19 to 46 fermions held together by a linear potential in two dimensions

N identical fermions move in the two-dimensional continuum at zero total momentum, with H = Σpᵢ²/2m + Σv(rᵢⱼ) over all pairs and v(r) = r. Units are ħ = m = 1. They have four spin states. Bound the bottom E of the spectrum when these hold 5 + 5 + 5 + 4, 9 + 9 + 9 + 8 or 12 + 12 + 11 + 11 particles.

Bounds are rounded outwards (lower ones down, upper ones up), with each boson energy in the summary rounded up. Gaps come from the printed numbers.

Pairs. At zero total momentum H is the sum over pairs of ap² + v with a = 2/N (Hall–Post), so an even pair is above that operator's lowest even level, and an odd pair above its lowest odd one. Even pairs outnumber odd ones by at most Σ(column − row) over the Young diagram whose columns are the spin populations.
Stars. H is also half the sum, over each choice of a central particle, of the others moving independently around it in ap² + v with a = 1/(N − 1) (Lévy-Leblond). They must fill its levels by Pauli's rule. Let Fₙ be the sum of the lowest n states; labels such as 1p count the levels within a partial wave. A spin state with n particles then contributes [(N − n)Fₙ + nFₙ₋₁]/2.
Upper bounds come from determinants of oscillator orbitals, the lowest being exp(−r²/2s), filled in the order x, y, xx, xy, …. With Q quanta, their internal kinetic energy is (Q + (N − 1))/2s, and their potential energy is a sum of Talmi integrals Iₖ, the means of v in the densities r²ᵏ exp(−r²/2s). As v is concave in r², any tangent α + λr² lies above it, and that solvable problem bounds E from the same side (envelope theory).

N = 5 + 5 + 5 + 4. At a = 2/19 the even and odd levels are at least 0.820 and 1.356. The diagram gives −9, so at least 90 of the 171 pairs are odd, and E ≥ 81 × 0.820 + 90 × 1.356 ≥ 188.4. At a = 1/18 the lowest states are at or above 0.662 (1s), 1.095 (1p ×2), 1.400 (2s) and 1.456 (1d ×2), so E ≥ 21 F₅ + 15 F₄ + 2 F₃ = 21 × 5.708 + 15 × 4.252 + 2 × 2.852 ≥ 189.3. The determinant has Q = 22 and ⟨H⟩ = 20/s + (117/2)I₀ + (131/2)I₁ + (53/4)I₂ + 18I₃ + (63/4)I₄. At s = 0.247, I₀, I₁, … ≈ 0.6229, 0.9343, 1.168, 1.363, 1.533, so ⟨H⟩ ≈ 81.0 + 161.8 and E ≤ 242.8. The tangent at r = 1.01 has α ≈ 0.5050 and λ ≈ 0.4950, so E ≤ 171α + 40√(38λ) ≤ 259.9.

N = 9 + 9 + 9 + 8. At a = 2/35 the even and odd levels are at least 0.669 and 1.106. The diagram gives −85, so at least 340 of the 595 pairs are odd, and E ≥ 255 × 0.669 + 340 × 1.106 ≥ 546.6. At a = 1/34 the lowest states are at or above 0.536 (1s), 0.886 (1p ×2), 1.132 (2s), 1.178 (1d ×2), 1.386 (2p ×2) and 1.437 (1f ×2), so E ≥ 39 F₉ + 27 F₈ + 4 F₇ = 39 × 10.005 + 27 × 8.568 + 4 × 7.182 ≥ 650.2. The determinant has Q = 65 and ⟨H⟩ ≈ 49.5/s + 1297.84 √s. At s = 0.18, ⟨H⟩ ≈ 275.00 + 550.63 and E ≤ 825.7. The tangent at r = 0.99 has α ≈ 0.4950 and λ ≈ 0.5051, so E ≤ 595α + 99√(70λ) ≤ 883.2.

N = 12 + 12 + 11 + 11. At a = 1/23 the even and odd levels are at least 0.610 and 1.009. The diagram gives −175, so at least 605 of the 1035 pairs are odd, and E ≥ 430 × 0.610 + 605 × 1.009 ≥ 872. At a = 1/45 the lowest states are at or above 0.488 (1s), 0.807 (1p ×2), 1.031 (2s), 1.073 (1d ×2), 1.263 (2p ×2), 1.309 (1f ×2), 1.453 (3s) and 1.479 (2d ×2), so E ≥ 34 F₁₂ + 47 F₁₁ + 11 F₁₀ = 34 × 13.355 + 47 × 11.876 + 11 × 10.423 ≥ 1126. The determinant has Q = 104 and ⟨H⟩ ≈ 74.5/s + 2405 √s. At s = 0.157, ⟨H⟩ ≈ 475 + 953 and E ≤ 1428. The tangent at r = 0.985 has α ≈ 0.4925 and λ ≈ 0.5076, so E ≤ 1035α + 149√(92λ) ≤ 1528.

Summary. The first bound puts every pair in the even level. The gap is between the best lower bound and the upper one, relative to the trial state's kinetic energy.
N | no Pauli rule | parity | stars | upper bound | gap
5 + 5 + 5 + 4 | 140.2 | 188.4 | 189.3 | 242.8 | 66% (stars)
9 + 9 + 9 + 8 | 398.0 | 546.6 | 650.2 | 825.7 | 64% (stars)
12 + 12 + 11 + 11 | 631 | 872 | 1126 | 1428 | 64% (stars)
Subtracting the energy of a Gaussian state of as many bosons proves that antisymmetry costs at least 189.3 − 140.8 = 48.5 for N = 19, 650.2 − 399.7 = 250.5 for N = 35 and 1126 − 635 = 491 for N = 46.